Raising a lower bound with T1 and T2 operators, a few at a time: 8 electrons in 6 orbitals of the cation C[NH+]=C=S with its N–H8 bond stretched to 1.20 Å

The cation C₂H₄NS⁺ (SMILES C[NH+]=C=S, with its heavy atoms numbered from the left), with its N–H8 bond stretched from 1.02 to 1.20 Å. Bond lengths in Å: N–C3 1.26; C3–S 1.52. We keep 8 electrons in 6 localized RHF/6-31G orbitals, and freeze the other 30. Filled in the mean field: 1 = s(S), 2 = σ(N–H8), 3 = π(N–C3), 4 = π(C3–S). Empty: 5 = σ*(N–H8), 6 = π*(N–C3–S).

Let a_p and b_p remove an up and a down electron from orbital p, and E_pq = a_p†a_q + b_p†b_q. Then H = Σ h_pq E_pq + ½ Σ (pq|rs) (E_pq E_rs − δ_qr E_ps) is defined by these rounded integrals, with h_pq = h_qp and (pq|rs) = (qp|rs) = (rs|pq). Any others are set to zero. That can drop small repulsion integrals. With that and the rounding, this H is only a model of the active space. Energies are in millihartree.
h11 = −3008, h22 = −3368, h33 = −3134, h44 = −2762, h55 = −2428, h66 = −2671, h12 = −13, h15 = −3, h25 = −364, h34 = −52, h36 = −135, h46 = 80
(11|11) = 572, (11|22) = 154, (11|33) = 186, (11|44) = 436, (11|55) = 145, (11|66) = 288, (22|22) = 696, (22|33) = 498, (22|44) = 194, (22|55) = 619, (22|66) = 355, (33|33) = 566, (33|44) = 243, (33|55) = 427, (33|66) = 439, (44|44) = 439, (44|55) = 178, (44|66) = 344, (55|55) = 638, (55|66) = 309, (66|66) = 477
(13|13) = 2, (14|14) = 74, (16|16) = 25, (23|23) = 38, (25|25) = 163, (26|26) = 16, (34|34) = 15, (35|35) = 16, (36|36) = 115, (46|46) = 76, (56|56) = 8
(11|15) = −4, (11|25) = 14, (11|34) = −8, (11|36) = −47, (11|46) = 96, (22|15) = 4, (22|25) = 67, (22|34) = −18, (22|36) = 123, (22|46) = −68, (33|15) = 2, (33|25) = 123, (33|34) = −4, (33|36) = 98, (33|46) = −90, (44|12) = 2, (44|25) = 22, (44|34) = 9, (44|36) = −58, (44|46) = 47, (55|15) = 4, (55|25) = −20, (55|34) = −15, (55|36) = 102, (55|46) = −55, (66|12) = 2, (66|25) = 77, (66|34) = 28, (66|36) = −27, (66|46) = −74
(12|25) = 2, (13|14) = −9, (13|16) = −6, (14|16) = 41, (16|26) = 2, (23|24) = −6, (23|26) = 23, (23|35) = 21, (23|45) = −3, (23|56) = 15, (24|26) = −4, (24|35) = −3, (24|56) = −3, (25|34) = −8, (25|36) = 49, (25|46) = −19, (26|35) = 13, (26|45) = −2, (26|56) = 10, (34|36) = −34, (34|46) = −20, (35|45) = −3, (35|56) = 11, (36|46) = 4, (45|56) = −2

E₀ is the lowest energy of this finite-basis H for 8 electrons with total spin 0. ⟨H⟩ is linear in the moments γ_pq = ⟨E_pq⟩ and Γ(pq|rs) = ⟨E_pq E_rs⟩ − δ_qr γ_ps, the spin-free one- and two-electron reduced density matrices (RDMs). As H is real, we can take the state to be real, with γ_pq = γ_qp and Γ(pq|rs) = Γ(rs|pq) = Γ(qp|sr). Minimizing ⟨H⟩ over all values of the moments that meet a chosen set of necessary conditions is a semidefinite program, and gives a lower bound (the variational 2-RDM method, or bootstrap).

Our operators are the excitations E_pq, the triplet excitations M_pq = √6 b_p†a_q, the singlet pairs S_pq = b_q a_p + b_p a_q, the triplet pairs T_pq = √6 a_q a_p, the hole pairs S† and T†, and c_p = √2 a_p and c†. The square roots only clear fractions. Averaging a state over all directions of its spin leaves γ and Γ unchanged, so we always do so, for trial states too. Then γ and Γ determine the averages of our operators' products, through ⟨a_p†a_q⟩ = γ_pq/2, ⟨a_p†b_r†b_s a_q⟩ = [2Γ(pq|rs) + Γ(ps|rq)]/6 and ⟨a_p†a_r†a_s a_q⟩ = [Γ(pq|rs) − Γ(ps|rq)]/6, and the same with a and b exchanged.

The N-representability conditions that we impose are:
- Sum rules, two for the number of electrons and one for the total spin: Σ γ_pp = 8, Σ_r Γ(pq|rr) = 7γ_pq and Σ_r Γ(pr|rq) = −2γ_pq.
- The square O†O has ⟨O†O⟩ ≥ 0 for every real combination O of the operators in a chosen basis, so that their moment matrix ⟨A†B⟩ is positive semidefinite. It has a block for each type of operator, and the constant 1 counts as type E. Complete blocks give the P (S, T), Q (S†, T†) and G (E, M) conditions.

For a cubic operator O, the three-body terms cancel in the anticommutator {O†, O} = O†O + OO†, which we take as its square. So ⟨{O†, O}⟩ ≥ 0 is one more condition on the same moments (Erdahl). Cubic operators in the basis get blocks of their own, with entries ⟨{A†, B}⟩. The blocks Ec and Ma hold the products E_pq c_r (spin 1/2) and M_pq a_r (spin 3/2), and if complete they give the T2 condition. Sc and Ta hold S_pq c_r (spin 1/2) and T_pq a_r (spin 3/2), and give T1. Not all are independent, as S_pq c_r + S_qr c_p + S_rp c_q = 0.

This H is small enough to diagonalize, so we do that first. To make a trial state, we take the main kets of the exact lowest state, and optimize and round their amplitudes. This trial state, which we don't normalize, gives an upper bound. In its kets, pq creates the singlet pair a_p†b_q† + a_q†b_p†, and pp creates a_p†b_p†.
ψ = 1000|11 22 33 44⟩ − 120|11 22 44 66⟩ − 106|11 33 44 55⟩ − 81|11 22 33 66⟩ − 28|11 22 36 44⟩ + 18|11 23 44 56⟩ + 17|11 25 33 46⟩ − 17|11 25 36 44⟩ − 14|11 22 33 46⟩ + 14|11 44 55 66⟩ − 11|22 33 44 66⟩ − 10|11 22 44 55⟩ + 10|11 33 55 66⟩ − 9|11 25 33 44⟩ − 8|11 33 44 66⟩ + 7|11 25 33 66⟩ − 6|11 25 44 66⟩ − 4|11 22 34 66⟩ + 4|11 26 33 45⟩ − 3|11 22 34 55⟩ + 3|11 33 46 55⟩ − 3|15 22 33 44⟩ − |11 25 34 66⟩ + |11 34 55 66⟩
Its energy is U ≈ −15729.019, and its correlation energy, counted from its first ket, is 44. The orbitals hold 2.00, 1.97, 1.97, 1.99, 0.03 and 0.05 electrons, each rounded separately. By the gap we mean U minus the lower bound, and by a gain or loss a rise or fall of the lower bound. We also use E₀ to judge our progress and decide when to stop.

We start with every linear and quadratic operator in the basis. The bound is then −15730.915.

At each step we look for single operators or small groups that would rule out the current minimizer, and shortlist them, mainly by cheap estimates that use ψ. We try each candidate by solving again, and keep the one that raises the bound most per operator. Those that we show or work through are picked afterwards: the winner, and a sample that favours large gains and violations. Choices are made before rounding, and ties or very near ties are broken arbitrarily. Gains, losses and computed bounds follow from the rounded gaps, so a very small gain or loss shows as zero. Moments, matrix entries, weights and other diagnostics are each rounded from unrounded values, so they can disagree in the last digits, or show as zero when small. Numbers are computed in floating point unless they are called proved. Proved bounds are rounded outwards, and the windows between them come from the printed numbers, as do percentages. By the minimizer we mean the optimal moments, taken near their analytic centre if they aren't unique.

If a square averages to −v at the minimizer, forcing it up to zero should raise the bound by about kv²/2, where k is its stiffness. A new operator often gains more than that, since it allows other squares too. One extra solve gives the stiffness of every square: 1/k = gᵀ(∇²Φ)⁻¹g, where g is the gradient of that average with respect to the independent moments, and Φ = −μ Σ log det is the interior-point solver's barrier, summed over the blocks and scalar inequalities, at the central path's point with μ = gap/200.

Step 1. The gap is 1.896. We try 14 candidates, and show 9.
(a) The minimizer has Γ(55|66) = 0.028 (0.006 in ψ). For A = E62c5,
⟨{A†, A}⟩ = 2γ66 + Γ(22|55) + 2Γ(26|62) − Γ(55|66) = −0.008
So O = A has ⟨{O†, O}⟩ = −0.0080, against 0.0014 in ψ.
Adding E62c5 would give the enlarged matrix the lowest eigenvalue −0.0077, whose eigenvector's square has stiffness 13000, which suggests a gain of 0.39. It gains 0.167.
(b) The minimizer has Γ(55|66) = 0.028 (0.006 in ψ). For A = M62a5 and B = M53a5,
⟨{A†, A}⟩ = 3γ66 + Γ(22|55) − 2Γ(22|66) − Γ(25|52) − Γ(26|62) − 2Γ(55|66) − Γ(56|65) = −0.0036
⟨{A†, B}⟩ = −2Γ(23|56) − Γ(26|53) = 0.008, ⟨{B†, B}⟩ = 3γ55 − Γ(33|55) − 2Γ(35|53) − 3Γ(55|55) = 0.02
So O = A − 0.3B has ⟨{O†, O}⟩ = −0.0066, against 0.00035 in ψ.
Adding M53a5 and M62a5 would give eigenvalue −0.0059 and stiffness 9700, so we expect 0.17. They gain 0.231, and separately they gain 0.000 and 0.099.
(c) The minimizer has Γ(55|66) = 0.028 (0.006 in ψ). For A = M62a5, B = M22a3 and C = M63a6,
⟨{A†, A}⟩ = 3γ66 + Γ(22|55) − 2Γ(22|66) − Γ(25|52) − Γ(26|62) − 2Γ(55|66) − Γ(56|65) = −0.004
⟨{A†, B}⟩ = −Γ(23|56) − 2Γ(26|53) = 0.008, ⟨{B†, B}⟩ = 3γ22 − 3Γ(22|22) − Γ(22|33) − 2Γ(23|32) = 0.006
⟨{A†, C}⟩ = Γ(23|56) − Γ(26|53) = 0, ⟨{B†, C}⟩ = Γ(22|66) + 2Γ(26|62) = −0.010, ⟨{C†, C}⟩ = 3γ66 − Γ(33|66) − 2Γ(36|63) − 3Γ(66|66) = 0.008
So O = A − 0.8B − 0.5C has ⟨{O†, O}⟩ = −0.019, against 0.0030 in ψ.
Adding M22a3, M62a5 and M63a6 would give eigenvalue −0.010 and stiffness 11000, so we expect 0.55. They gain 0.473, and separately they gain 0.000, 0.099 and 0.000.
Gains from other candidates: M22a3 and M62a5 → 0.289; M22a4 and M62a5 → 0.185; M62a5 → 0.099; S36c5, S46c5 and S55c2 → 0.102; S44c3 and S66c3 → 0.121; S55c2 → 0.007.
We keep E62c5, which takes two electrons from σ(N–H8) and σ*(N–H8) and puts one into π*(N–C3–S).

The dual solution is a certificate: it writes ⟨H⟩ as the bound plus nonnegative terms, such as weighted squares. A term's slack is its value in ψ, so the slacks add up to the gap and show where the bound, or ψ, falls short. In a tight certificate, an operator's square can therefore have a large weight only if the operator nearly annihilates ψ. A certificate's split into squares isn't unique, so squares that we quote in different places can come from different splits.

Step 2. The gap is 1.729. We try 30 candidates, and show 8.
Slack in each block or other part of the certificate, leaving out any that rounds to zero: E 0.95, M 0.10, S 0.16, S† 0.23, T† 0.25, Ec 0.04.
The off-diagonal moments that lower the minimizer's energy most, relative to ψ, are Γ(25|25) = −0.218 (−0.209 in ψ; coefficient 163 in ⟨H⟩, counting every term with this moment), Γ(22|36) = −0.097 (−0.093 in ψ; coefficient 246 in ⟨H⟩), Γ(25|33) = −0.0347 (−0.0313 in ψ; coefficient 246 in ⟨H⟩) and Γ(36|36) = −0.241 (−0.233 in ψ; coefficient 115 in ⟨H⟩).
The minimizer has γ66 = 0.0506 (0.0480 in ψ). For A = S66c3, B = S25c6 and C = S44c3,
⟨{A†, A}⟩ = 8 − 4γ33 − 8γ66 + 4Γ(33|66) + 4Γ(66|66) = 0.050
⟨{A†, B}⟩ = −2Γ(23|56) − 2Γ(26|53) = 0.011, ⟨{B†, B}⟩ = 4 − 2γ22 − 2γ55 − 2γ66 + 2Γ(22|55) + Γ(22|66) + 2Γ(25|52) + Γ(55|66) = 0.017
⟨{A†, C}⟩ = 4Γ(46|46) = −0.659, ⟨{B†, C}⟩ = 0, ⟨{C†, C}⟩ = 8 − 4γ33 − 8γ44 + 4Γ(33|44) + 4Γ(44|44) = 7.80
So O = A − 0.4B + 0.1C has ⟨{O†, O}⟩ = −0.010, against 0.0052 in ψ.
Adding S25c6, S44c3 and S66c3 would give eigenvalue −0.010 and stiffness 6700, so we expect 0.34. They gain 0.235, though none of them helps alone.
Other candidates:
add | lowest eigenvector of the enlarged matrix | eigenvalue −v | eigenvector's square in ψ | k | kv²/2 | gain
E26c5 | E62c5 + 0.014 E26c5 | −0.00081 | 0.0013 | 54000 | 0.018 | 0.021
E45c5 | E62c5 + 0.013 E45c5 | −0.00035 | 0.0013 | 100000 | 0.006 | 0.011
E53c5, E55c3 | 0.8 E62c5 + 0.6 E53c5 + 0.3 E55c3 | −0.0034 | 0.0021 | 40000 | 0.23 | 0.182
E56c2 | E62c5 + 0.05 E56c2 | −0.00027 | 0.0013 | 130000 | 0.005 | 0.009
M22a3, M22a4, M62a5 | 0.9 M62a5 − 0.4 M22a3 + 0.2 M22a4 | −0.010 | 0.0005 | 11000 | 0.55 | 0.364
M22a3, M62a5 | 0.9 M62a5 − 0.5 M22a3 | −0.0088 | 0.00074 | 11000 | 0.43 | 0.333
M62a5 | M62a5 | −0.0044 | 0.0011 | 7400 | 0.072 | 0.090
We keep M22a3 and M62a5.

Step 3. The gap is 1.396. We try 33 candidates, and show 8.
(a) The minimizer has Γ(55|66) = 0.016 (0.006 in ψ). For A = E62c5 and B = E26c5,
⟨{A†, A}⟩ = 2γ66 + Γ(22|55) + 2Γ(26|62) − Γ(55|66) = 0
⟨{A†, B}⟩ = 2Γ(26|26) = −0.061, ⟨{B†, B}⟩ = 2γ22 − Γ(22|55) + 2Γ(26|62) + Γ(55|66) = 3.87
So O = A + 0.02B has ⟨{O†, O}⟩ = −0.00089, against 0.0017 in ψ.
Adding E26c5 would give eigenvalue −0.0010 and stiffness 49000, so we expect 0.025. It gains 0.029.
(b) The minimizer has Γ(55|66) = 0.016 (0.006 in ψ). For A = M62a5, B = M53a5 and C = M52a6,
⟨{A†, A}⟩ = 3γ66 + Γ(22|55) − 2Γ(22|66) − Γ(25|52) − Γ(26|62) − 2Γ(55|66) − Γ(56|65) = 0.0008
⟨{A†, B}⟩ = −2Γ(23|56) − Γ(26|53) = 0.0022, ⟨{B†, B}⟩ = 3γ55 − Γ(33|55) − 2Γ(35|53) − 3Γ(55|55) = 0.017
⟨{A†, C}⟩ = −3Γ(56|56) = −0.0164, ⟨{B†, C}⟩ = Γ(23|65) − Γ(25|63) = −0.050, ⟨{C†, C}⟩ = 3γ55 − 2Γ(22|55) + Γ(22|66) − Γ(25|52) − Γ(26|62) − 2Γ(55|66) − Γ(56|65) = 0.175
So O = A + 0.4B + 0.2C has ⟨{O†, O}⟩ = −0.0023, against 0.0024 in ψ.
Adding M52a6 and M53a5 would give eigenvalue −0.0023 and stiffness 30000, so we expect 0.079. They gain 0.138, and separately they gain 0.008 and 0.036.
(c) The minimizer has Γ(55|55) = 0.0251 (0.0224 in ψ). For A = M22a3 and B = M53a5,
⟨{A†, A}⟩ = 3γ22 − 3Γ(22|22) − Γ(22|33) − 2Γ(23|32) = 0.0047
⟨{A†, B}⟩ = Γ(22|55) + 2Γ(25|52) = 0.0103, ⟨{B†, B}⟩ = 3γ55 − Γ(33|55) − 2Γ(35|53) − 3Γ(55|55) = 0.0175
So O = A − 0.6B has ⟨{O†, O}⟩ = −0.0014, against 0.0010 in ψ.
Adding M53a5 would give eigenvalue −0.0013 and stiffness 37000, so we expect 0.031. It gains 0.036.
Gains from other candidates: E25c6 → 0.009; E42c2 → 0.016; M22a6, M23a5 and M32a5 → 0.105; M25a6 → 0.016; M63a6 → 0.016.
We keep M52a6 and M53a5.

Step 4. The gap is 1.258. We try 31 candidates, and show 4.
Slack by part: E 0.73, M 0.12, S 0.06, S† 0.12, T† 0.11, Ec 0.04, Ma 0.08.
Terms with most slack, taking at most one from each block: the square of E65 + 0.74 E32 − 0.41 E42 − 0.34 E23 + … with weight 28 has 0.29; the square of T25† + 0.47 T36† − 0.07 T46† + … with weight 101 has 0.10; the square of M62a5 − 0.84 M22a3 + 0.62 M53a5 + 0.13 M52a6 with weight 56 has 0.08.
Gains from some candidates: E22c6, E23c5 and E26c2 → 0.015; E22c6 and E26c2 → 0.012; M22a4 → 0.044; M55a6 → 0.021.
A larger group can help where its members can't. So when progress is slow, we may also add many of a block's operators at once, and repeatedly drop those that the certificate needs least. Of the groups along the way that are small enough for one step (never over 14) and keep over 15% of the gain that the pruning starts with, we take the one that gains most per operator. Blocks that are hardly violated or lack fewer than four operators are left out. A dash means that the operators added gain too little to be worth pruning, or that pruning left no such group. In blocks Ec, Ma and Sc the pruning starts from only 64 of the missing operators.
block | lowest eigenvalue if complete | missing operators | gain from all | group left by pruning | its gain | per operator
Ec | −0.016 | 215 | 1.190 | E11c2, E22c2, E25c2, E25c5, E32c3, E33c2, E33c5, E35c6, E36c5, E42c4, E44c2, E65c3, E65c4 | 0.157 | 0.012
Ma | −0.013 | 86 | 0.966 | M22a5, M23a5, M32a5, M32a6, M33a6, M42a6, M62a3, M62a6, M63a5, M64a5 | 0.461 | 0.046
Sc | −0.012 | 90 | 0.640 | – | – | –
We keep M22a5, M23a5, M32a5, M32a6, M33a6, M42a6, M62a3, M62a6, M63a5 and M64a5.

Step 5. The gap is 0.797. We try 31 candidates, and show 11.
Terms with most slack: the square of E25 + 0.35 E36 + 0.24 E33 − 0.59 + … with weight 342 has 0.25; the square of S66 + 0.71 S55 + 0.17 S25 + 0.13 S33 + … with weight 17 has 0.06; the square of T25† + 0.47 T36† + 0.04 T46† − 0.03 T12† + … with weight 52 has 0.06.
(a) The minimizer has Γ(55|66) = 0.016 (0.006 in ψ). For A = M62a5, B = M22a3 and C = M22a4,
⟨{A†, A}⟩ = 3γ66 + Γ(22|55) − 2Γ(22|66) − Γ(25|52) − Γ(26|62) − 2Γ(55|66) − Γ(56|65) = 0.0014
⟨{A†, B}⟩ = −Γ(23|56) − 2Γ(26|53) = 0.0028, ⟨{B†, B}⟩ = 3γ22 − 3Γ(22|22) − Γ(22|33) − 2Γ(23|32) = 0.0067
⟨{A†, C}⟩ = −Γ(24|56) − 2Γ(26|54) = −0.0021, ⟨{B†, C}⟩ = −Γ(22|34) − 2Γ(23|42) = 0.0033, ⟨{C†, C}⟩ = 3γ22 − 3Γ(22|22) − Γ(22|44) − 2Γ(24|42) = 0.013
So O = A − 0.5B + 0.3C has ⟨{O†, O}⟩ = −0.00081, against 0.00078 in ψ.
Adding M22a4 would give eigenvalue −0.0017 and stiffness 7100, so we expect 0.010. It gains 0.014.
(b) The minimizer has Γ(25|33) = −0.038 (−0.031 in ψ; coefficient 246 in ⟨H⟩). For A = M32a3, B = M22a5, C = M63a5 and D = M62a3,
⟨{A†, A}⟩ = 3γ33 − Γ(22|33) − 2Γ(23|32) − 3Γ(33|33) = 0.0075
⟨{A†, B}⟩ = −2Γ(23|35) − Γ(25|33) = 0.0041, ⟨{B†, B}⟩ = 3γ22 − 3Γ(22|22) − Γ(22|55) − 2Γ(25|52) = 0.0044
⟨{A†, C}⟩ = Γ(23|65) + 2Γ(25|63) = 0.0253, ⟨{B†, C}⟩ = −Γ(22|36) − 2Γ(23|62) = −0.0006, ⟨{C†, C}⟩ = 3γ66 + Γ(33|55) − 2Γ(33|66) − Γ(35|53) − Γ(36|63) − 2Γ(55|66) − Γ(56|65) = 0.139
⟨{A†, D}⟩ = 3γ36 − 2Γ(22|36) − Γ(23|62) − 3Γ(33|36) = 0.162, ⟨{B†, D}⟩ = −Γ(25|36) − 2Γ(26|35) = 0.110, ⟨{C†, D}⟩ = Γ(23|35) − Γ(25|33) + 2Γ(25|66) + Γ(26|65) = 0.06, ⟨{D†, D}⟩ = 3γ66 + Γ(22|33) − 2Γ(22|66) − Γ(23|32) − Γ(26|62) − 2Γ(33|66) − Γ(36|63) = 5.78
So O = A − 0.4B − 0.2C − 0.02D has ⟨{O†, O}⟩ = −0.0017, against 0.00073 in ψ.
Adding M32a3 would give eigenvalue −0.0024 and stiffness 16000, so we expect 0.046. It gains 0.075.
Gains from other candidates: E42c2 → 0.012; E52c6 → 0.006; M23a6 → 0.010; M32a4, M34a5 and M42a3 → 0.071; M32a4 and M42a3 → 0.064; M35a6 → 0.018; M52a5 → 0.053; M55a6 → 0.021; M65a6 → 0.041.
We keep M32a3, which takes two electrons from σ(N–H8) and π(N–C3) and puts one into π(N–C3).

Step 6. The gap is 0.722. We try 30 candidates, and show 9.
Slack by part: E 0.28, M 0.04, S 0.07, S† 0.11, T† 0.08, Ec 0.04, Ma 0.10.
(a) The minimizer has Γ(55|66) = 0.014 (0.006 in ψ) and Γ(22|66) = 0.086 (0.090 in ψ). For A = M22a5, B = M65a6, C = M64a5 and D = M63a5,
⟨{A†, A}⟩ = 3γ22 − 3Γ(22|22) − Γ(22|55) − 2Γ(25|52) = 0.00499
⟨{A†, B}⟩ = Γ(22|66) + 2Γ(26|62) = −0.00574, ⟨{B†, B}⟩ = 3γ66 − Γ(55|66) − 2Γ(56|65) − 3Γ(66|66) = 0.00990
⟨{A†, C}⟩ = −Γ(22|46) − 2Γ(24|62) = 0.0010, ⟨{B†, C}⟩ = Γ(45|56) − Γ(46|55) + 3Γ(46|66) = 0.0130, ⟨{C†, C}⟩ = 3γ66 + Γ(44|55) − 2Γ(44|66) − Γ(45|54) − Γ(46|64) − 2Γ(55|66) − Γ(56|65) = 0.093
⟨{A†, D}⟩ = −Γ(22|36) − 2Γ(23|62) = −0.0009, ⟨{B†, D}⟩ = Γ(35|56) − Γ(36|55) + 3Γ(36|66) = 0.0189, ⟨{C†, D}⟩ = Γ(34|55) − 2Γ(34|66) − Γ(35|54) − Γ(36|64) = −0.005, ⟨{D†, D}⟩ = 3γ66 + Γ(33|55) − 2Γ(33|66) − Γ(35|53) − Γ(36|63) − 2Γ(55|66) − Γ(56|65) = 0.144
So O = A + B − 0.2C − 0.12D has ⟨{O†, O}⟩ = −0.0010, against 0.0049 in ψ.
Adding M65a6 would give eigenvalue −0.0014 and stiffness 13000, so we expect 0.013. It gains 0.036.
(b) For A = M42a3, B = M32a4 and C = M64a5,
⟨{A†, A}⟩ = 3γ44 + Γ(22|33) − 2Γ(22|44) − Γ(23|32) − Γ(24|42) − 2Γ(33|44) − Γ(34|43) = 0.03413
⟨{A†, B}⟩ = −3Γ(34|34) = −0.05752, ⟨{B†, B}⟩ = 3γ33 − 2Γ(22|33) + Γ(22|44) − Γ(23|32) − Γ(24|42) − 2Γ(33|44) − Γ(34|43) = 0.1007
⟨{A†, C}⟩ = 0, ⟨{B†, C}⟩ = Γ(23|65) + 2Γ(25|63) = 0.0236, ⟨{C†, C}⟩ = 3γ66 + Γ(44|55) − 2Γ(44|66) − Γ(45|54) − Γ(46|64) − 2Γ(55|66) − Γ(56|65) = 0.093
So O = A + 0.6B − 0.15C has ⟨{O†, O}⟩ = −0.00080, against 0.0067 in ψ.
Adding M32a4 and M42a3 would give eigenvalue −0.0042 and stiffness 3200, so we expect 0.028. They gain 0.052, and separately they gain 0.012 and 0.000.
Gains from other candidates: E62c2 → 0.006; M22a4 → 0.014; M23a4 → 0.020; M23a4 and M42a4 → 0.061; M42a4 → 0.025; M44a5 → 0.021; S33c4, S36c4 and S66c4 → 0.036.
We keep M65a6, which takes two electrons from σ*(N–H8) and π*(N–C3–S) and puts one into π*(N–C3–S). The new certificate has M65a6 in the square of M62a6 − 0.92 M32a3 − 0.59 M65a6 + 0.53 M63a5 + …, with weight 27, and its cross terms with M65a6 supply −49 of the coefficient −54 of Γ(36|66) in ⟨H⟩.

Step 7. The gap is 0.686. We try 31 candidates, and show 7.
add | eigenvector | −v | in ψ | k | kv²/2 | gain
E32c5, E65c5 | 0.9 E62c5 − 0.4 E32c5 − 0.2 E65c5 | −0.0011 | 0.0014 | 33000 | 0.020 | 0.016
E62c2 | E62c5 + 0.01 E62c2 | −0.00020 | 0.0012 | 63000 | 0.001 | 0.002
M22a6, M24a5 | 0.6 M22a6 − 0.6 M62a5 + 0.4 M32a5 + 0.2 M23a5 + … | −0.0030 | 0.00039 | 4800 | 0.022 | 0.034
M24a5 | M32a5 − 0.2 M22a3 − 0.09 M62a5 − 0.07 M24a5 + … | −0.00029 | 0.00094 | 29000 | 0.001 | 0.007
M42a5 | 0.7 M42a5 − 0.5 M32a5 + 0.3 M62a5 + 0.3 M33a6 + … | −0.0019 | 0.0020 | 7000 | 0.013 | 0.035
M52a4 | M32a5 − 0.2 M33a6 − 0.1 M22a3 + 0.011 M52a4 + … | −0.00052 | 0.00093 | 30000 | 0.004 | 0.016
M55a6 | 0.8 M62a5 + 0.6 M55a6 − 0.1 M32a5 + 0.1 M53a5 + … | −0.0023 | 0.00094 | 3000 | 0.008 | 0.012
We keep M42a5, which takes two electrons from σ(N–H8) and σ*(N–H8) and puts one into π(C3–S). Since M42a5 puts an electron into the nearly full π(C3–S), and its adjoint puts an electron into the nearly full σ(N–H8), both nearly annihilate ψ, and its square averages to only 0.0023 there. The new certificate has M42a5 in the square of M33a6 − 0.69 M32a5 + 0.66 M42a5 + 0.28 M62a5 + …, with weight 21, and its cross terms with M42a5 supply −7.5 of the coefficient −8 of Γ(24|62) in ⟨H⟩.

Step 8. The gap is 0.651. We try 31 candidates, and show 13.
(a) The minimizer has γ25 = −0.0145 (−0.0130 in ψ; coefficient −728 in ⟨H⟩) and Γ(25|55) = 0.0030 (0.0020 in ψ; coefficient −40 in ⟨H⟩). For A = M22a5, B = M52a5, C = M32a6 and D = M63a5,
⟨{A†, A}⟩ = 3γ22 − 3Γ(22|22) − Γ(22|55) − 2Γ(25|52) = 0.0047
⟨{A†, B}⟩ = 3γ25 − 3Γ(22|25) − 3Γ(25|55) = −0.00143, ⟨{B†, B}⟩ = 3γ55 − Γ(22|55) − 2Γ(25|52) − 3Γ(55|55) = 0.0050
⟨{A†, C}⟩ = −2Γ(23|65) − Γ(25|63) = 0.0258, ⟨{B†, C}⟩ = −2Γ(35|56) − Γ(36|55) = 0.0009, ⟨{C†, C}⟩ = 3γ33 − 2Γ(22|33) + Γ(22|66) − Γ(23|32) − Γ(26|62) − 2Γ(33|66) − Γ(36|63) = 0.151
⟨{A†, D}⟩ = −Γ(22|36) − 2Γ(23|62) = −0.0011, ⟨{B†, D}⟩ = −2Γ(23|65) − Γ(25|63) = 0.0258, ⟨{C†, D}⟩ = 0, ⟨{D†, D}⟩ = 3γ66 + Γ(33|55) − 2Γ(33|66) − Γ(35|53) − Γ(36|63) − 2Γ(55|66) − Γ(56|65) = 0.149
So O = A + 0.9B − 0.2C − 0.15D has ⟨{O†, O}⟩ = −0.0017, against 0.00076 in ψ.
Adding M52a5 would give eigenvalue −0.0013 and stiffness 13000, so we expect 0.011. It gains 0.043.
(b) The minimizer has Γ(44|46) = −0.033 (−0.028 in ψ; coefficient 94 in ⟨H⟩). For A = M42a4, B = M64a5 and C = M42a6,
⟨{A†, A}⟩ = 3γ44 − Γ(22|44) − 2Γ(24|42) − 3Γ(44|44) = 0.00343
⟨{A†, B}⟩ = Γ(24|65) + 2Γ(25|64) = −0.01377, ⟨{B†, B}⟩ = 3γ66 + Γ(44|55) − 2Γ(44|66) − Γ(45|54) − Γ(46|64) − 2Γ(55|66) − Γ(56|65) = 0.101
⟨{A†, C}⟩ = Γ(22|46) − Γ(24|62) − 3Γ(44|46) = 0.01358, ⟨{B†, C}⟩ = 0, ⟨{C†, C}⟩ = 3γ44 − 2Γ(22|44) + Γ(22|66) − Γ(24|42) − Γ(26|62) − 2Γ(44|66) − Γ(46|64) = 0.106
So O = A + 0.14B − 0.13C has ⟨{O†, O}⟩ = −0.00019, against 0.00090 in ψ.
Adding M42a4 would give eigenvalue −0.0014 and stiffness 19000, so we expect 0.019. It gains 0.038.
Gains from other candidates: E32c5 and E65c5 → 0.012; M22a4 → 0.014; M22a6, M24a5 and M55a6 → 0.035; M32a4 and M42a3 → 0.058; M43a5 → 0.014; M52a3 → 0.035; M52a4 → 0.013; M55a6 → 0.010; M61a2 → 0.006; M64a6 → 0.004; S33c4, S36c4 and S66c4 → 0.029.
We keep M52a5, which takes two electrons from σ(N–H8) and σ*(N–H8) and puts one into σ*(N–H8).

Step 9. The gap is 0.608. We try 30 candidates, and show 12.
(a) The minimizer has Γ(22|36) = −0.0965 (−0.0934 in ψ; coefficient 246 in ⟨H⟩) and Γ(55|66) = 0.0095 (0.0060 in ψ). For A = M62a5, B = M32a5, C = M52a6 and D = M52a3,
⟨{A†, A}⟩ = 3γ66 + Γ(22|55) − 2Γ(22|66) − Γ(25|52) − Γ(26|62) − 2Γ(55|66) − Γ(56|65) = 0.00091
⟨{A†, B}⟩ = 3γ36 − 2Γ(22|36) − Γ(23|62) − Γ(35|56) − 2Γ(36|55) = 0.000241, ⟨{B†, B}⟩ = 3γ33 − 2Γ(22|33) + Γ(22|55) − Γ(23|32) − Γ(25|52) − 2Γ(33|55) − Γ(35|53) = 0.00165
⟨{A†, C}⟩ = −3Γ(56|56) = −0.01121, ⟨{B†, C}⟩ = −3Γ(35|65) = 0.0023, ⟨{C†, C}⟩ = 3γ55 − 2Γ(22|55) + Γ(22|66) − Γ(25|52) − Γ(26|62) − 2Γ(55|66) − Γ(56|65) = 0.190
⟨{A†, D}⟩ = −3Γ(35|65) = 0.0023, ⟨{B†, D}⟩ = −3Γ(35|35) = 0.0789, ⟨{C†, D}⟩ = Γ(22|36) − Γ(23|62) − Γ(35|56) − 2Γ(36|55) = −0.149, ⟨{D†, D}⟩ = 3γ55 + Γ(22|33) − 2Γ(22|55) − Γ(23|32) − Γ(25|52) − 2Γ(33|55) − Γ(35|53) = 5.81
So O = A − 0.8B + 0.08C + 0.01D has ⟨{O†, O}⟩ = −0.00017, against 0.00069 in ψ.
Adding M52a3 would give eigenvalue −0.00064 and stiffness 93000, so we expect 0.019. It gains 0.029.
(b) The minimizer has Γ(23|62) = 0.0488 (0.0466 in ψ; coefficient 46 in ⟨H⟩) and Γ(55|66) = 0.0095 (0.0060 in ψ). For A = E62c5, B = E32c5 and C = E65c5,
⟨{A†, A}⟩ = 2γ66 + Γ(22|55) + 2Γ(26|62) − Γ(55|66) = 0.0005
⟨{A†, B}⟩ = 2γ36 + 2Γ(23|62) − Γ(36|55) = 0.0014, ⟨{B†, B}⟩ = 2γ33 + Γ(22|55) + 2Γ(23|32) − Γ(33|55) = 0.0145
⟨{A†, C}⟩ = Γ(25|55) + Γ(26|65) = 0.0026, ⟨{B†, C}⟩ = Γ(23|65) = −0.0251, ⟨{C†, C}⟩ = γ66 + Γ(55|55) − Γ(55|66) = 0.063
So O = A − 0.5B − 0.2C has ⟨{O†, O}⟩ = −0.00082, against 0.0019 in ψ.
Adding E32c5 and E65c5 would give eigenvalue −0.00073 and stiffness 26000, so we expect 0.007. They gain 0.006, though neither helps alone.
Gains from other candidates: M11a5 → 0.000; M15a6 → 0.004; M22a4 → 0.011; M22a4, M22a6 and M24a5 → 0.067; M24a6 → 0.005; M25a6 → 0.009; M35a6 → 0.024; M54a5 → 0.009; M55a6 → 0.010; S33c4, S36c4 and S66c4 → 0.035.
We keep M52a3, which takes two electrons from σ(N–H8) and π(N–C3) and puts one into σ*(N–H8).

Step 10. The gap is 0.579. We try 30 candidates, and show 6.
Terms with most slack: the square of E25 + 0.23 E36 + 0.23 E33 − 0.7 + … with weight 390 has 0.22; the square of S66 + 0.32 S55 + 0.14 S25 + 0.12 S33 + … with weight 24 has 0.07.
add | eigenvector | −v | in ψ | k | kv²/2 | gain
M13a5 | 0.8 M32a5 − 0.5 M62a5 − 0.3 M42a5 + 0.03 M13a5 + … | −0.000078 | 0.00056 | 270000 | 0.001 | 0.004
M22a4 | 0.6 M22a3 − 0.5 M32a5 − 0.4 M62a5 − 0.4 M22a4 + … | −0.0017 | 0.0011 | 11000 | 0.016 | 0.018
M35a6 | 0.9 M65a6 + 0.5 M22a5 + 0.1 M52a5 + 0.03 M35a6 + … | −0.00094 | 0.00059 | 43000 | 0.019 | 0.023
M54a5 | 0.6 M32a5 + 0.5 M62a5 − 0.4 M42a5 + 0.2 M54a5 + … | −0.00094 | 0.0011 | 22000 | 0.010 | 0.013
S33c4, S36c4, S66c4 | 0.9 S66c4 − 0.3 S36c4 + 0.1 S33c4 | −0.0027 | 0.0019 | 6700 | 0.024 | 0.030
S33c4, S66c4 | S66c4 + 0.1 S33c4 | −0.0013 | 0.0025 | 6700 | 0.006 | 0.006
We keep M35a6, which takes two electrons from σ*(N–H8) and π*(N–C3–S) and puts one into π(N–C3).

Step 11. The gap is 0.556. We try 31 candidates, and show 7.
add | eigenvector | −v | in ψ | k | kv²/2 | gain
M22a4, M22a6, M24a5 | 0.6 M22a6 − 0.6 M62a5 + 0.3 M22a3 − 0.2 M22a4 + … | −0.0032 | 0.00037 | 4600 | 0.024 | 0.077
M22a6 | 0.8 M62a5 − 0.5 M22a6 − 0.3 M42a5 − 0.3 M22a3 + … | −0.0017 | 0.00087 | 5600 | 0.008 | 0.011
M22a6, M24a5 | 0.7 M22a6 − 0.6 M62a5 + 0.3 M32a5 + 0.2 M23a5 + … | −0.0028 | 0.00030 | 5100 | 0.020 | 0.048
M62a4 | 0.9 M62a6 + 0.3 M63a5 − 0.2 M65a6 + 0.013 M62a4 + … | −0.00051 | 0.00011 | 110000 | 0.014 | 0.025
M64a6 | 0.7 M33a6 − 0.4 M62a5 + 0.3 M42a5 + 0.09 M64a6 + … | −0.00013 | 0.00024 | 310000 | 0.003 | 0.006
S33c4, S36c4, S66c4 | S66c4 − 0.3 S36c4 + 0.1 S33c4 | −0.0023 | 0.0019 | 6400 | 0.017 | 0.020
S33c4, S66c4 | S66c4 + 0.1 S33c4 | −0.00088 | 0.0025 | 6500 | 0.003 | 0.003
We keep M22a4, M22a6 and M24a5. Since M24a5 puts an electron into the nearly full σ(N–H8), and its adjoint puts an electron into the nearly full π(C3–S), both nearly annihilate ψ, and its square averages to only 0.11 there. The new certificate has M24a5 in the square of M22a6 + 0.97 M32a5 − 0.38 M62a5 − 0.24 M53a5 − 0.19 M24a5 + 0.11 M22a3 + …, with weight 28, and its cross terms with M24a5 supply −4.0 of the coefficient −16 of Γ(25|34) in ⟨H⟩.

Step 12. The gap is 0.479. We try 30 candidates, and show 10.
(a) The minimizer has Γ(44|66) = 0.0672 (0.0686 in ψ) and Γ(66|66) = 0.0412 (0.0416 in ψ). For A = S66c4 and B = S33c4,
⟨{A†, A}⟩ = 8 − 4γ44 − 8γ66 + 4Γ(44|66) + 4Γ(66|66) = 0.1114
⟨{A†, B}⟩ = 4Γ(36|36) = −0.9356, ⟨{B†, B}⟩ = 8 − 8γ33 − 4γ44 + 4Γ(33|33) + 4Γ(33|44) = 7.79
So O = A + 0.12B has ⟨{O†, O}⟩ = −0.0010, against 0.0025 in ψ.
Adding S33c4 and S66c4 would give eigenvalue −0.0010 and stiffness 5600, so we expect 0.003. They gain 0.003, though neither helps alone.
(b) The minimizer has Γ(33|55) = 0.0530 (0.0496 in ψ). For A = M33a5, B = M32a6 and C = M35a6,
⟨{A†, A}⟩ = 3γ33 − 3Γ(33|33) − Γ(33|55) − 2Γ(35|53) = 0.01899
⟨{A†, B}⟩ = Γ(23|65) − Γ(25|63) = −0.04890, ⟨{B†, B}⟩ = 3γ33 − 2Γ(22|33) + Γ(22|66) − Γ(23|32) − Γ(26|62) − 2Γ(33|66) − Γ(36|63) = 0.1504
⟨{A†, C}⟩ = 3Γ(33|36) + Γ(35|56) − Γ(36|55) = −0.1595, ⟨{B†, C}⟩ = −Γ(23|35) − 2Γ(25|33) + Γ(25|66) − Γ(26|65) = 0.057, ⟨{C†, C}⟩ = 3γ33 − 2Γ(33|55) − 2Γ(33|66) − Γ(35|53) − Γ(36|63) + Γ(55|66) − Γ(56|65) = 5.77
So O = A + 0.3B + 0.024C has ⟨{O†, O}⟩ = −0.00033, against 0.00018 in ψ.
Adding M33a5 would give eigenvalue −0.00066 and stiffness 78000, so we expect 0.017. It gains 0.028.
(c) The minimizer has Γ(44|46) = −0.034 (−0.028 in ψ; coefficient 94 in ⟨H⟩). For A = M44a5, B = M42a6 and C = M64a5,
⟨{A†, A}⟩ = 3γ44 − 3Γ(44|44) − Γ(44|55) − 2Γ(45|54) = 0.00486
⟨{A†, B}⟩ = Γ(24|65) − Γ(25|64) = 0.0188, ⟨{B†, B}⟩ = 3γ44 − 2Γ(22|44) + Γ(22|66) − Γ(24|42) − Γ(26|62) − 2Γ(44|66) − Γ(46|64) = 0.107
⟨{A†, C}⟩ = 3γ46 − 3Γ(44|46) − Γ(45|56) − 2Γ(46|55) = 0.0136, ⟨{B†, C}⟩ = 0, ⟨{C†, C}⟩ = 3γ66 + Γ(44|55) − 2Γ(44|66) − Γ(45|54) − Γ(46|64) − 2Γ(55|66) − Γ(56|65) = 0.100
So O = A − 0.18B − 0.13C has ⟨{O†, O}⟩ = −0.00029, against 0.00085 in ψ.
Adding M44a5 would give eigenvalue −0.00053 and stiffness 76000, so we expect 0.011. It gains 0.027.
Gains from other candidates: M31a5 → 0.005; M32a4 → 0.002; M32a4, M34a5 and M42a3 → 0.034; M32a4 and M42a3 → 0.034; M33a4 → 0.003; M34a5 → 0.007; M52a4 → 0.003.
We keep M33a5, which takes two electrons from π(N–C3) and σ*(N–H8) and puts one into π(N–C3).

Step 13. The gap is 0.451. We try 30 candidates, and show 8.
Slack by part: E 0.219, M 0.042, S 0.005, S† 0.064, T† 0.025, Ma 0.096.
add | eigenvector | −v | in ψ | k | kv²/2 | gain
M11a5 | 0.8 M11a5 − 0.5 M22a5 − 0.2 M52a5 − 0.1 M62a6 + … | −0.00014 | 0.000014 | 27000 | <0.001 | 0.000
M32a4 | 0.6 M65a6 + 0.5 M22a5 − 0.5 M32a3 + 0.03 M32a4 + … | −0.000076 | 0.00027 | 270000 | 0.001 | 0.002
M32a4, M34a5, M42a3 | 0.7 M42a3 + 0.4 M32a4 + 0.3 M22a5 + 0.3 M62a6 + … | −0.0024 | 0.00091 | 4400 | 0.013 | 0.032
M32a4, M42a3 | 0.6 M42a3 + 0.4 M62a6 + 0.4 M32a4 + 0.3 M22a5 + … | −0.0020 | 0.00091 | 5900 | 0.012 | 0.030
M32a4, M42a3, M42a4 | 0.6 M42a3 + 0.4 M62a6 + 0.4 M32a4 + 0.3 M22a5 + … | −0.0021 | 0.00094 | 5800 | 0.013 | 0.031
M33a4, M34a6, M63a4 | 0.8 M34a6 + 0.4 M33a6 + 0.3 M33a4 − 0.3 M32a5 + … | −0.00075 | 0.00057 | 36000 | 0.010 | 0.020
M45a6 | M65a6 − 0.1 M42a6 + 0.1 M32a6 + 0.011 M45a6 + … | −0.00042 | 0.00013 | 140000 | 0.012 | 0.021
M61a2 | 0.9 M62a5 − 0.3 M22a6 − 0.3 M22a3 − 0.006 M61a2 + … | −0.00020 | 0.00017 | 270000 | 0.005 | 0.012
We keep M45a6, which takes two electrons from σ*(N–H8) and π*(N–C3–S) and puts one into π(C3–S).

Step 14. The gap is 0.430. We try 35 candidates, and show 9.
Terms with most slack: the square of E25 + 0.29 E36 + 0.24 E33 − 0.82 + … with weight 330 has 0.20; the square of M62a5 + 0.82 M22a6 + 0.48 M32a5 − 0.42 M22a3 + … with weight 26 has 0.041.
add | eigenvector | −v | in ψ | k | kv²/2 | gain
M12a3 | 0.9 M62a5 + 0.3 M22a6 − 0.3 M53a5 − 0.1 M12a3 + … | −0.000066 | 0.00034 | 250000 | 0.001 | 0.003
M32a4, M34a5, M42a3 | 0.7 M42a3 + 0.4 M32a4 + 0.4 M22a5 − 0.3 M33a5 + … | −0.0022 | 0.0010 | 3500 | 0.008 | 0.013
M32a4, M42a3 | 0.6 M42a3 + 0.4 M22a5 + 0.4 M32a4 + 0.3 M62a6 + … | −0.0015 | 0.0010 | 4700 | 0.005 | 0.011
M33a4 | 0.6 M33a6 − 0.5 M22a3 + 0.4 M32a5 + 0.08 M33a4 + … | −0.000053 | 0.00042 | 350000 | <0.001 | 0.001
M33a4, M34a6, M52a4, M63a4 | 0.8 M34a6 + 0.3 M33a4 + 0.3 M33a6 − 0.2 M32a5 + … | −0.0012 | 0.00015 | 38000 | 0.027 | 0.052
M33a4, M34a6, M63a4 | 0.8 M34a6 + 0.4 M33a6 + 0.3 M33a4 − 0.3 M32a5 + … | −0.00080 | 0.00056 | 39000 | 0.012 | 0.021
M43a5 | 0.9 M65a6 − 0.3 M62a6 + 0.2 M22a5 − 0.04 M43a5 + … | −0.000072 | 0.00020 | 970000 | 0.003 | 0.003
M54a6 | 0.9 M65a6 + 0.2 M32a3 − 0.1 M42a6 + 0.04 M54a6 + … | −0.00015 | 0.00038 | 49000 | 0.001 | 0.001
M61a2 | 0.9 M62a5 − 0.3 M22a6 − 0.3 M22a3 − 0.007 M61a2 + … | −0.00021 | 0.00018 | 250000 | 0.006 | 0.012
We keep M33a4, M34a6, M52a4 and M63a4.

Step 15. The gap is 0.378. We try 34 candidates, and show 4.
Gains from some candidates: M24a6 → 0.002; M32a4, M34a5 and M42a3 → 0.012; M41a2 → 0.003; M61a2 → 0.011.
We again add many operators at once and prune them. In blocks Ec and Sc the pruning starts from only 64 of the missing operators.
block | lowest eigenvalue if complete | missing operators | gain from all | group left by pruning | its gain | per operator
Ec | −0.0026 | 215 | 0.310 | – | – | –
Ma | −0.0021 | 61 | 0.086 | M61a2, M63a6, M64a6 | 0.025 | 0.0083
Sc | −0.0012 | 90 | 0.045 | S11c3, S22c3, S22c6, S23c5, S25c6, S35c2, S44c2, S44c3, S55c2, S55c3, S55c4, S55c6, S66c2, S66c3 | 0.010 | 0.0007
We keep M61a2, which takes two electrons from s(S) and σ(N–H8) and puts one into π*(N–C3–S).

Step 16. The gap is 0.367. We try 32 candidates, and show 6.
add | eigenvector | −v | in ψ | k | kv²/2 | gain
M15a6 | 0.9 M62a5 − 0.2 M53a5 + 0.2 M22a6 + 0.005 M15a6 + … | −0.00014 | 0.00034 | 440000 | 0.004 | 0.008
M32a4, M34a5, M42a3 | 0.6 M42a3 + 0.5 M22a5 − 0.4 M33a5 + 0.4 M32a4 + … | −0.0015 | 0.00072 | 5100 | 0.006 | 0.011
M32a4, M42a3, M43a5 | 0.6 M42a3 + 0.5 M22a5 − 0.4 M33a5 + 0.4 M32a4 + … | −0.0014 | 0.00077 | 5100 | 0.005 | 0.009
M43a6 | 0.7 M43a6 + 0.4 M22a6 + 0.3 M22a3 − 0.3 M33a6 + … | −0.00036 | 0.00022 | 50000 | 0.003 | 0.007
M54a5 | 0.6 M34a6 + 0.5 M33a6 − 0.3 M62a5 − 0.1 M54a5 + … | −0.000061 | 0.000086 | 1700000 | 0.003 | 0.005
M64a6 | 0.6 M34a6 + 0.5 M33a6 − 0.3 M62a5 + 0.1 M64a6 + … | −0.000067 | 0.000093 | 1400000 | 0.003 | 0.005
We keep M15a6, which takes two electrons from σ*(N–H8) and π*(N–C3–S) and puts one into s(S).

Step 17. The gap is 0.359. We try 32 candidates, and show 6.
Gains from some candidates: M12a5 → 0.001; M12a5 and M13a6 → 0.003; M23a4 → 0.002; M32a4, M34a5 and M42a3 → 0.011; M34a5 and M43a5 → 0.010; M43a6 → 0.006.
We again add many operators at once and prune them. In blocks Ec and Sc the pruning starts from only 64 of the missing operators.
block | lowest eigenvalue if complete | missing operators | gain from all | group left by pruning | its gain | per operator
Ec | −0.0025 | 215 | 0.291 | – | – | –
Ma | −0.0021 | 59 | 0.067 | M63a6, M64a6 | 0.014 | 0.0070
Sc | −0.0011 | 90 | 0.031 | S11c4, S12c4, S22c4, S33c4, S36c4, S44c3, S66c4 | 0.010 | 0.0014
We keep M63a6 and M64a6.

Step 18. The gap is 0.345. We try 32 candidates, and show 4.
Gains from some candidates: M25a6 → 0.005; M31a5 → 0.001; M32a4, M34a5 and M42a3 → 0.011; M32a4, M42a3 and M43a5 → 0.009.
We again add many operators at once and prune them. In blocks Ec and Sc the pruning starts from only 64 of the missing operators.
block | lowest eigenvalue if complete | missing operators | gain from all | group left by pruning | its gain | per operator
Ec | −0.0024 | 215 | 0.277 | – | – | –
Ma | −0.0018 | 57 | 0.053 | M25a6, M32a4, M42a3, M43a6 | 0.020 | 0.0050
Sc | −0.0010 | 90 | 0.025 | – | – | –
We keep M25a6, M32a4, M42a3 and M43a6.

At steps 10 and 14 we also tried adding many operators at once and pruning them, but got no better small group. With 38 operators added, the bound is −15729.344 and the gap is 0.325. We stop here, after trying two more steps and undoing them, because they gain little per operator. The first one's best candidate, M34a5 and M43a5, found by adding many operators at once and pruning them, would gain 0.006, which is only 0.0030 per operator.

To judge what completing one block would gain, we can add up kv²/2 over the negative eigenvectors that it would have at the last minimizer:
block | lowest eigenvalue | Σ kv²/2 | gain
Ec | −0.0023 | 0.15 | 0.257
Ma | −0.00088 | 0.026 | 0.033
Sc | −0.00095 | 0.021 | 0.021
Ta | 0 | 0 | 0.000
Completing every cubic block would leave a gap of 0.068.

To see which of the first 17 choices still matter, we take each out of the final basis in turn:
operators | gain when added | loss if removed now
E62c5 | 0.167 | 0.000
M22a3, M62a5 | 0.333 | 0.210
M52a6, M53a5 | 0.138 | 0.048
M22a5, M23a5, M32a5, M32a6, M33a6, M42a6, M62a3, M62a6, M63a5, M64a5 | 0.461 | 0.630
M32a3 | 0.075 | 0.004
M65a6 | 0.036 | 0.022
M42a5 | 0.035 | 0.012
M52a5 | 0.043 | 0.019
M52a3 | 0.029 | 0.030
M35a6 | 0.023 | 0.026
M22a4, M22a6, M24a5 | 0.077 | 0.068
M33a5 | 0.028 | 0.003
M45a6 | 0.021 | 0.006
M33a4, M34a6, M52a4, M63a4 | 0.052 | 0.056
M61a2 | 0.011 | 0.014
M15a6 | 0.008 | 0.005
M63a6, M64a6 | 0.014 | 0.017

The sum-of-squares certificate for the conditions that we chose, rounded to rational numbers and verified in exact arithmetic, proves E₀ ≥ −15729.345. These are some of its main squares:
weight | operator | slack
358 | E25 + 0.25 E36 + 0.24 E33 − 0.78 + … | 0.194
109 | M62a5 + 0.38 M63a6 − 0.31 M22a3 − 0.25 M32a5 + … | 0.008
84 | M22a5 + 0.31 M52a5 − 0.16 M65a6 − 0.16 M32a6 + … | 0.003
61 | M34a6 + 0.4 M33a4 + 0.37 M33a6 − 0.34 M63a6 + … | 0.007
57 | M32a5 + 0.36 M22a6 + 0.28 M43a6 + 0.24 M63a6 + … | 0.013
56 | M65a6 + 0.43 M32a3 + 0.26 M32a6 + 0.23 M33a5 + … | 0.013

With the trial state, we have proved −15729.345 ≤ E₀ ≤ −15729.018, a window of 0.327, or 0.74% of ψ's correlation energy. Our earlier diagonalization gave E₀ ≈ −15729.054, so the lower bound is off by 0.291 and the upper by 0.036.